Ising model on the triangular bilayer, with J₁, J₁′, J₃, W and h

The infinite triangular bilayer consists of the integer points (x, y, z) with z = 0 or 1, with metric R² = x² + xy + y² + z². Each site has a spin σ = ±1, and H = Σ J σᵢσⱼ + Σ W σᵢσⱼσₖ − Σ h σᵢ, counting each pair once, with couplings labelled by symmetry class. W acts on every image of the right triangle (0,0,0), (1,0,0), (0,0,1) (6 per site).

class | R² | example | pairs per site
1 | 1 | (0,0,0) to (1,0,0), Δz = 0 | 3
1′ | 1 | (0,0,0) to (0,0,1), Δz = ±1 | 1/2
3 | 3 | (0,0,0) to (1,1,0) | 3

Bound the ground-state energy per site, E₀, for (J₁, J₁′, J₃, W, h) = (−3, 3, 1, 1, 7), (6, 2, 1, −2, 7) and (3, −3, 1, 1, 20).

With spatial averages M = ⟨σ⟩, C = ⟨σᵢσⱼ⟩ and T = ⟨σᵢσⱼσₖ⟩, the energy per site is E = 3J₁C₁ + (1/2)J₁′C₁′ + 3J₃C₃ + 6WT − hM. An inequality that holds in every state of a small cluster can be averaged over all the cluster's symmetry images. That makes it a linear constraint on these moments in any configuration, periodic or not. Below, a, b, c, … are the values on a cluster's sites, in order, and brackets give the classes of their pairs. Each step adds a constraint that the last optimum violates, and minimizes E again. The steps were picked from a wider search, with the final certificate known.

For (−3, 3, 1, 1, 7), E = −7M − 9C₁ + (3/2)C₁′ + 3C₃ + 6T. Term by term, E ≥ −53/2 at the moments (M, C₁, C₁′, C₃, T) = (1, 1, −1, −1, −1).
On the pair a (0,0,0), b (1,1,0) [in class 3], L₁ = ⟨(1−a)(1−b)⟩ = 1 − 2M + C₃ ≥ 0. It was −2 at the last optimum; now linear programming gives E ≥ −41/2 at (1, 1, −1, 1, −1).
On (0,0,0), (0,0,1) [in class 1′], L₂ = ⟨(1−a)(1−b)⟩ = 1 − 2M + C₁′ ≥ 0. It was −2; now E ≥ −39/2 at (0, 1, −1, −1, −1).
On the triangle a (0,0,0), b (1,0,0), c (1,1,0) [ab, bc in class 1; ac in 3], ⟨(a−b+c)²⟩ = 3 − 4C₁ + 2C₃ ≥ 1, as the sum is odd, so L₃ = 1 − 2C₁ + C₃ ≥ 0. It was −2; now E ≥ −35/2 at (1, 1, 1, 1, −1).
On (0,0,0), (1,0,0), (0,0,1) [ab in class 1; abc in T], ⟨(1−a)(1+b)(1−c) + (1+a)(1−b)(1−c)⟩ = 2 − 2M − 2C₁ + 2T, so L₄ = 1 − M − C₁ + T ≥ 0. It was −2; now E ≥ −21/2 at (0, 0, −1, −1, −1).
On (2,0,0), (0,1,0), (1,2,0) [all pairs in class 3], (a+b+c)² ≥ 1 gives L₅ = 1 + 3C₃ ≥ 0. It was −2; now E ≥ −19/2 at (0, 1/3, −1, −1/3, −2/3).
On (0,0,0), (1,0,0), (0,0,1) [ac in class 1′; abc in T], ⟨(1−a)(1+b)(1−c) + (1+a)(1+b)(1+c)⟩ = 2 + 2M + 2C₁′ + 2T, so L₆ = 1 + M + C₁′ + T ≥ 0. It was −2/3; now E ≥ −55/6 at (1/6, 1/3, −2/3, −1/3, −1/2).
On the centred triangle a (1,−1,0), b (−1,0,0), c (0,0,0), d (0,1,0) [ac, bc, cd in 1; ab, ad, bd in 3], ⟨(a+b−c+d−1)²⟩ = 5 − 4M − 6C₁ + 6C₃ ≥ 1, so L₇ = 2 − 2M − 3C₁ + 3C₃ ≥ 0. It was −1/3; now E ≥ −125/14 at (1/7, 3/7, −5/7, −1/7, −3/7).
On a (1,−1,0), b (−1,0,0), c (0,0,0), d (0,1,0), e (0,0,1), add these lines, whose means follow the arrows:
  a + b + d − 2(c + e) → −M
  −2(ac + bc + cd) → −6C₁
  ce → C₁′
  ab + ad + bd → 3C₃
  ace + bce + cde → 3T
Over 2⁵ states the least sum is −4, so L₈ = 4 − M − 6C₁ + C₁′ + 3C₃ + 3T ≥ 0. It was −8/7; now E ≥ −49/6 at (1/3, 5/9, −1/3, 1/9, −1/9).
The certificate is E + 49/6 = (5/6)L₂ + 4L₄ + (1/3)L₇ + (2/3)L₈, in which no term is negative. From above, a search of periodic cells suggests σ = −1 only where y + 3z ≡ 0, 1 mod 6 (12-site cell). Per cell 8 of 36, 4 of 6 and 16 of 36 pairs are antiparallel, which matches the optimum, so E₀ = −49/6.
Relative to the ordering energy (a uniformly random configuration’s energy minus this one’s), 49/6, the gap went 224%, 151%, 139%, 114%, 29%, 16%, 12%, 9.3%, 0, and dropping one constraint reopens it to 10% (L₂), 78% (L₄), 2.3% (L₇) or 9.3% (L₈). For general couplings the multipliers are (2J₁′ + h − 2J₁ − 4J₃ − 10W)/6 on L₂, −3J₁ − 3J₃ − 6W on L₃, (2W + h − 2J₁ − J₁′ − 4J₃)/2 on L₄, (4J₁ − J₁′ + 8J₃ + 2W + h)/6 on L₇ and (2J₁ + J₁′ + 4J₃ + 10W − h)/6 on L₈. Varying J₁′ alone, the proof holds for 1/2 ≤ J₁′ ≤ 5. Above 5 the structure is beaten by σ = −1 only where z ≡ 0 mod 2 (2-site cell), with moments (0, 1, −1, 1, 0).

For (6, 2, 1, −2, 7), E = −7M + 18C₁ + C₁′ + 3C₃ − 12T. With L₁ to L₈, E ≥ −101/3 at (1/3, −1, −1/3, −1/3, 1).
On (0,0,0), (1,0,0) [in class 1], L₉ = ⟨(1−a)(1−b)⟩ = 1 − 2M + C₁ ≥ 0. It was −2/3; now E ≥ −32 at (0, −1, −1, −1/3, 1).
On (0,0,0), (1,0,0), (0,1,0) [all pairs in class 1], (a+b+c)² ≥ 1 gives L₁₀ = 1 + 3C₁ ≥ 0. It was −2; now E ≥ −65/3 at (1/3, −1/3, −1/3, −1/3, 1).
On the square a (0,0,0), b (1,0,0), c (0,0,1), d (1,0,1), add:
  ab + cd → 2C₁
  −(abc + abd + acd + bcd) → −4T
Over 2⁴ states the least sum is −2, so L₁₁ = 1 + C₁ − 2T ≥ 0. It was −4/3; now E ≥ −41/3 at (1/3, −1/3, −1/3, −1/3, 1/3).
On the tetrahedron a (0,0,0), b (1,0,0), c (0,1,0), d (0,0,1), add:
  −(a + b + c + d) → −4M
  ab + ac + bc → 3C₁
  ad → C₁′
  −(abd + acd) → −2T
Over 2⁴ states the least sum is −2, so L₁₂ = 2 − 4M + 3C₁ + C₁′ − 2T ≥ 0. It was −4/3; now E ≥ −37/3 at (1/3, −1/3, 1, −1/3, 1/3).
On a (0,0,0), b (1,0,0), c (0,1,0), d (1,1,0), e (1,0,1), add:
  −e → −M
  ab + ac + bc + bd + cd → 5C₁
  ad → C₃
  −(abe + bce + bde) → −3T
Over 2⁵ states the least sum is −2, so L₁₃ = 2 − M + 5C₁ + C₃ − 3T ≥ 0. It was −4/3; now E ≥ −179/21 at (1/3, 1/21, 5/21, −1/3, 11/21).
On the tetrahedron a (−1,0,0), b (0,0,0), c (0,1,0), d (0,0,1), add:
  ac → C₃
  −(abd + bcd) → −2T
Over 2⁴ states the least sum is −1, so L₁₄ = 1 + C₃ − 2T ≥ 0. It was −8/21; now E ≥ −17/2 at (1/2, 0, 1, 0, 1/2).
The certificate is E + 17/2 = (1/16)L₁ + (5/8)L₁₁ + L₁₂ + (23/8)L₁₃ + (1/16)L₁₄. Take σ = −1 only at (0,0,0), (0,0,1), with periods (2,0,0), (0,2,0) (8-site cell). Per cell 12 of 24, 0 of 4 and 12 of 24 pairs are antiparallel, which matches the optimum, so E₀ = −17/2.
Relative to the ordering energy, 17/2, the gap went 296%, 276%, 155%, 61%, 45%, 0.28%, 0, and dropping one constraint reopens it to 5.9% (L₁₁), 14% (L₁₂), 45% (L₁₃) or 0.28% (L₁₄). Dropping just L₁ costs nothing. As C₁ = −(1/8)L₁ − (1/4)L₁₁ + (1/4)L₁₃ − (1/8)L₁₄, any configuration within ε of E₀ has −2ε ≤ C₁ ≤ (2/23)ε.

For (3, −3, 1, 1, 20), E = −20M + 9C₁ − (3/2)C₁′ + 3C₃ + 6T. With L₁ to L₁₄, E ≥ −109/6 at (1/3, −1/3, 1, −1/3, −1).
On the sites of L₆, ⟨(1−a)(1−b)(1+c) + (1+a)(1−b)(1−c)⟩ = 2 − 2M − 2C₁′ + 2T, so L₁₅ = 1 − M − C₁′ + T ≥ 0. It was −4/3; now E ≥ −97/6 at (1/3, −1/3, −1/3, −1/3, −1).
On the sites of L₇, ⟨(a+b+c+d−1)²⟩ = 5 − 8M + 6C₁ + 6C₃ ≥ 1, so L₁₆ = 2 − 4M + 3C₁ + 3C₃ ≥ 0. It was −4/3; now E ≥ −89/6 at (1/3, −1/3, −1/3, 1/9, −1).
On a (0,0,0), b (1,0,0), c (0,1,0), d (0,0,1), e (1,0,1), f (0,1,1), add:
  −4(a + b + c + d + e + f) → −24M
  ab + ac + bc + de + df + ef → 6C₁
  −4(ad + be + cf) → −12C₁′
  3(abd + abe + acd + acf + ade + adf + bce + bcf + bde + bef + cdf + cef) → 36T
Over 2⁶ states the least sum is −18, so L₁₇ = 3 − 4M + C₁ − 2C₁′ + 6T ≥ 0. It was −4; now E ≥ −11 at (1/2, 0, 0, 0, −1/6).
The certificate is E + 11 = (3/8)L₁ + (1/2)L₂ + (43/8)L₉ + (7/8)L₁₆ + L₁₇. Take σ = −1 only at (0,0,0), (1,0,1), with periods (2,0,0), (0,2,0) (8-site cell). Per cell 12 of 24, 2 of 4 and 12 of 24 pairs are antiparallel, which matches the optimum, so E₀ = −11.
Relative to the ordering energy, 11, the gap went 65%, 47%, 35%, 0, and dropping one constraint reopens it to 0.91% (L₁), 4.5% (L₂), 6.9% (L₉), 11% (L₁₆) or 35% (L₁₇). The simpler choice of σ = −1 only where x − y − z ≡ 0 mod 3 (6-site cell) has moments (1/3, −1/3, −1/3, 1, −1/3), so the certificate's nonzero terms are L₁ = 4/3 and L₁₆ = 8/3, and it lies (3/8)·(4/3) + (7/8)·(8/3) = 17/6 above the lower bound.

The searches whose results were kept took 1 s.